Density-matrix conditions for a seven-site piece of the triangular lattice in the Hubbard model

The sites, with one orbital each, lie on a triangular grid:

 1   2
   3   4   5
 6   7

The 10 nearest-neighbour bonds are 1–2–3–4–5, 6–7, 1–3, 2–4, 3–6, 3–7 and 4–7. The Hamiltonian is H = −t Σ hᵢⱼ + U Σ nᵢ↑nᵢ↓, where hᵢⱼ = Σσ (c†ᵢσ cⱼσ + h.c.) hops along a bond. Here t = −1 and U = 3, so energies are in units of |t|.

We bound E₀, the lowest energy of this finite lattice model with five electrons and any spin, by minimizing ⟨H⟩ under conditions that every two-electron density matrix obeys. The dual solutions are verified in interval arithmetic.

Bounds are rounded outwards (lower ones down, upper ones up). Gaps, gains and their percentages come from the printed numbers, and those marked ≤ are rounded up.

The one-electron levels are −2, −1.541, −1, −0.512, 0.772, 1 and 3.281, so five free electrons leave an open shell, with one in the orbital at −1. The best determinant found, with Sᶻ = 3/2, gives E₀ ≤ −5.516 and a Lanczos vector of spin 1/2 over 735 determinants gives E₀ ≤ −5.987, a correlation energy of 0.471.

Averaged over spin rotations and the symmetry (1↔6, 2↔7), the one- and two-electron density matrices have 365 distinct entries, which fix ⟨H⟩ and are tied by ⟨Σnᵢ⟩ = 5 and ⟨c†c(Σnᵢ − 5)⟩ = 0. Condition D asks for ⟨A†A⟩ ≥ 0 for every combination A of products cc, which gives blocks of 28 singlet and 21 triplet pairs. Alone, it lets all 10 electron pairs take the ground state of two electrons with the one-body terms divided by 4. That energy is at least −0.8663 for a singlet and −0.8852 for a triplet, so E₀ ≥ 10×(−0.8852) = −8.8520. This puts 2.50 electrons in one orbital.

Q does the same for c†c†, and G for c†c less a constant, with 49 charge and 49 spin operators. T1 and T2 ask for ⟨A†A + AA†⟩ ≥ 0 with A made of ccc or of c†cc, in which three-electron terms cancel; T2 has 343 spin-½ and 147 spin-3/2 operators. Symmetry splits the blocks further.

conditions | largest block | seconds | E₀ ≥ | gap/correlation energy
DQ | 18 | 0.1 | −6.662 | 143%
DG | 29 | 0.2 | −6.289 | 64%
DQG | 29 | 0.2 | −6.228 | 51%
DQG + T1 | 60 | 0.6 | −6.160 | 37%
DQG + T2 terms within a bond | 41 | 0.3 | −6.228 | 51%
DQG + T2 terms on any two sites | 77 | 0.5 | −6.218 | 49%
DQG + T1 + T2 | 185 | 5.4 | −6.070 | 18%
DQG at Sᶻ = ½, without the spin average | 57 | 2.0 | −6.166 | 38%

The optima found violate the missing conditions by these lowest eigenvalues, for A with a unit vector of coefficients over distinct products of spin orbitals.

optimum | Q (singlet, triplet) | G (charge, spin) | T1 (spin ½, 3/2) | T2 (spin ½, 3/2)
D | −1.5, −0.25 | −3.8, −0.42 | −1.5, −0.25 | −3.8, −0.42
DQ | imposed | −0.11, −0.13 | −0.080, −0.050 | −0.16, −0.18
DG | −0.10, ≥ 0 | imposed | −0.12, −0.014 | −0.15, −0.040
DQG | imposed | imposed | −0.038, −0.010 | −0.050, −0.039
DQG + T1 | imposed | imposed | imposed | −0.021, −0.032

A most violated T2 operator at the DQG optimum has 1%, 59% and 40% of its weight on one, two and three sites. Of the 0.158 that T1 and T2 gain together, T1 alone brings 43% and T2 within bonds 0%. Taking one block out of DQG lowers its unrounded bound by 0.468 for D's singlets, 0.142 for G's spin block, 0.061 for Q's singlets, 0.047 for D's triplets and 0.021 for G's charge block, and by under 0.001 for Q's triplets. Some of the uncertified optimal moments compare with the symmetry-averaged trial state's as follows.

moment | DQ | DQG | all five | trial state
⟨n₁⟩ | 0.715 | 0.717 | 0.707 | 0.711
⟨n₂⟩ | 0.746 | 0.727 | 0.718 | 0.711
⟨n₃⟩ | 0.933 | 0.900 | 0.945 | 1.004
⟨n₄⟩ | 0.744 | 0.739 | 0.740 | 0.735
⟨n₅⟩ | 0.401 | 0.472 | 0.465 | 0.417
⟨n₁↑n₁↓⟩ | 0.010 | 0.016 | 0.026 | 0.032
⟨n₂↑n₂↓⟩ | 0.017 | 0.027 | 0.034 | 0.040
⟨n₃↑n₃↓⟩ | 0.082 | 0.113 | 0.142 | 0.185
⟨n₄↑n₄↓⟩ | 0.038 | 0.069 | 0.077 | 0.080
⟨n₅↑n₅↓⟩ | 0.002 | 0.006 | 0.009 | 0.009
⟨h₁₂⟩ | −0.544 | −0.585 | −0.529 | −0.428
⟨h₁₃⟩ | −0.983 | −0.927 | −0.983 | −1.093
⟨h₂₃⟩ | −0.573 | −0.531 | −0.559 | −0.613
⟨h₂₄⟩ | −0.864 | −0.822 | −0.822 | −0.847
⟨h₃₄⟩ | −0.277 | −0.309 | −0.317 | −0.265
⟨S₁·S₂⟩ | −0.032 | −0.008 | 0.015 | 0.044
⟨S₁·S₃⟩ | −0.273 | −0.159 | −0.178 | −0.219
⟨S₂·S₃⟩ | −0.082 | −0.020 | −0.036 | −0.056
⟨S₂·S₄⟩ | −0.184 | −0.126 | −0.121 | −0.125
natural occupation 2 | 1.683 | 1.592 | 1.685 | 1.839
natural occupation 3 | 1.126 | 1.038 | 1.024 | 0.986
natural occupation 4 | 0.133 | 0.332 | 0.289 | 0.181

As the electron number N varies, the first three rungs give these lower bounds.

N | best determinant | trial spin | E₀ ≤ | DQ | DG | DQG | last gap/correlation energy
2 | −3.54078 | 0 | −3.64877 | −3.64878 | −3.64878 | −3.64878 | ≤0.01%
3 | −4.709 | 1/2 | −4.961 | −5.075 | −4.983 | −4.977 | 6.3%
4 | −5.518 | 1 | −5.734 | −6.032 | −5.826 | −5.812 | 36%
5 | −5.516 | 1/2 | −5.987 | −6.662 | −6.289 | −6.228 | 51%
6 | −5.379 | 0 | −5.931 | −6.921 | −6.338 | −6.282 | 64%
7 | −4.590 | 1/2 | −5.331 | −6.568 | −5.809 | −5.729 | 54%